Stability against breakup of charges (+2, +2, −1, −2) of masses (10, 1, 1, 1) in a plane

Four point charges move in a continuous plane, with H = Σ pᵢ²/2mᵢ + Σᵢ<ⱼ qᵢqⱼ/rᵢⱼ and ħ = 1. Particles 1 to 4 have charges +2, +2, −1, −2 and masses 10, 1, 1, 1. E is the bottom of the spectrum, at zero total momentum. Labels such as 13 name groups of particles. Is there a bound state, and by how much?

All bounds are rounded outwards (lower ones down, upper ones up), with T and the required −V rounded up. Percentages come from the printed numbers and, except the first trial function's, are rounded down.

By the HVZ theorem the continuum starts at the lowest breakup into two fragments. A trial energy proves binding only against lower bounds on those. A fragment with no attraction counts as 0, and a pair with attraction −g/r and ν = 1/mᵢ + 1/mⱼ has −2g²/ν. Triples are bounded below by a verified local energy (Barta) or by their pairs. Upper bounds come from Gaussians or from their own breakups. Rounded outwards:
13: g = 2, ν = 1.1, energy [−7.273, −7.272]
14: g = 4, ν = 1.1, energy [−29.091, −29.090]
23: g = 2, ν = 2, energy −4
24: g = 4, ν = 2, energy −16
123: [−7.287, −7.272], not shown to be below its pair 13
124: [−29.328, −29.208], at least 0.40% below its pair 14
134: [−29.163, −29.090], not shown to be below its pair 14
234: [−16.062, −16.000], not shown to be below its pair 24

The breakups are:
fragments | their charges | energy
14 + 23 | 0, +1 | [−33.091, −33.090]
124 + 3 | +2, −1 | [−29.328, −29.208]
134 + 2 | −1, +2 | [−29.163, −29.090]
13 + 24 | +1, 0 | [−23.273, −23.272]
234 + 1 | −1, +2 | [−16.062, −16.000]
123 + 4 | +3, −2 | [−7.287, −7.272]
12 + 34 | +4, −3 | 0
The lowest is 14 + 23.

A first trial function is exp(−Σ aᵢⱼrᵢⱼ²), with a₁₃ = 0.035, a₁₄ = 21, a₂₃ = 1.6, a₂₄ = 0.042 and the rest zero. Its kinetic energy is Σaν ≈ (0.035 × 1.1 + 21 × 1.1 + 1.6 × 2 + 0.042 × 2) ≈ 26.4. Each ⟨1/r⟩ is √(2π/Ω), where Ω is the pair's resistance in a network of conductances aᵢⱼ: Ω₁₂ = 13.13, Ω₁₃ = 13.18, Ω₁₄ = 0.04758, Ω₂₃ = 0.6176, Ω₂₄ = 13.12, Ω₃₄ = 13.18. The potential energy is 4 × 0.6918 − 2 × 0.6904 − 4 × 11.49 − 2 × 3.190 − 4 × 0.6920 + 2 × 0.6904 ≈ −52.3. The total, about −25.9, is 22% short of −33.091.

Sums of such Gaussians, with every aᵢⱼ locally optimized as a random search adds terms, under a growing cap on their widths, give in ball arithmetic the upper bounds U. Margins are relative, and rounded down.
Gaussians | U | margin below −33.091 | seconds
1 | −25.9 | −21.8% | 0.05
3 | −31.8 | −3.91% | 0.2
8 | −32.9 | −0.578% | 0.5
20 | −33.433 | 1.03% | 1.1
60 | −33.755 | 2.00% | 2.4
200 | −33.786 | 2.10% | 8.3

U first passes −33.091 with 20 Gaussians. The system is bound, by at least 0.695. A separate splitting of H into triples gives E ≥ −36.71, so the binding energy is at most 3.62.

In the last trial state (⟨1/r⟩ is rounded so as to raise the energy, and ⟨r⟩ is uncertified):
pairs | qᵢqⱼ | ⟨1/r⟩ | ⟨r⟩ | ⟨r⟩ of the pair alone
12 | +4 | 2.7978 | 0.581 | –
13 | −2 | 3.5676 | 0.573 | 0.275
14 | −4 | 13.717 | 0.151 | 0.138
23 | −2 | 4.0232 | 0.480 | 0.500
24 | −4 | 3.6471 | 0.571 | 0.250
34 | +2 | 2.9390 | 0.597 | –
Its potential energy is thus V ≤ −67.568, and its kinetic energy is found to be T ≤ 25.759/m₁ + 3.4041/m₂ + 2.9171/m₃ + 24.890/m₄. For other masses the same state, best dilated, gives E ≤ −V²/(4T). That proves binding if it's below each breakup whose fragments don't have opposite charges, since a 1/r tail binds any that do. For example:
change | T | E ≤ | those breakups ≥ | verdict
m₁ × 0.8 | 34.432 | −33.14 | −32.45 (14 + 23) | bound
m₁ × 1.25 | 33.272 | −34.30 | −33.63 (14 + 23) | bound
m₂ × 0.8 | 34.639 | −32.95 | −32.65 (14 + 23) | bound
m₂ × 1.25 | 33.107 | −34.47 | −33.54 (14 + 23) | bound
m₃ × 0.8 | 34.517 | −33.06 | −32.65 (14 + 23) | bound
m₃ × 1.25 | 33.204 | −34.37 | −33.54 (14 + 23) | bound
m₄ × 0.8 | 40.010 | −28.52 | −27.71 (14 + 23) | bound
m₄ × 1.25 | 28.810 | −39.61 | −39.56 (14 + 23) | bound
At the original masses it's enough that −V ≥ 66.876 > √(4 × 33.788 × 33.091). The repulsions add up to at most 17.07 and can only raise thresholds, so they could all be 4.0% stronger.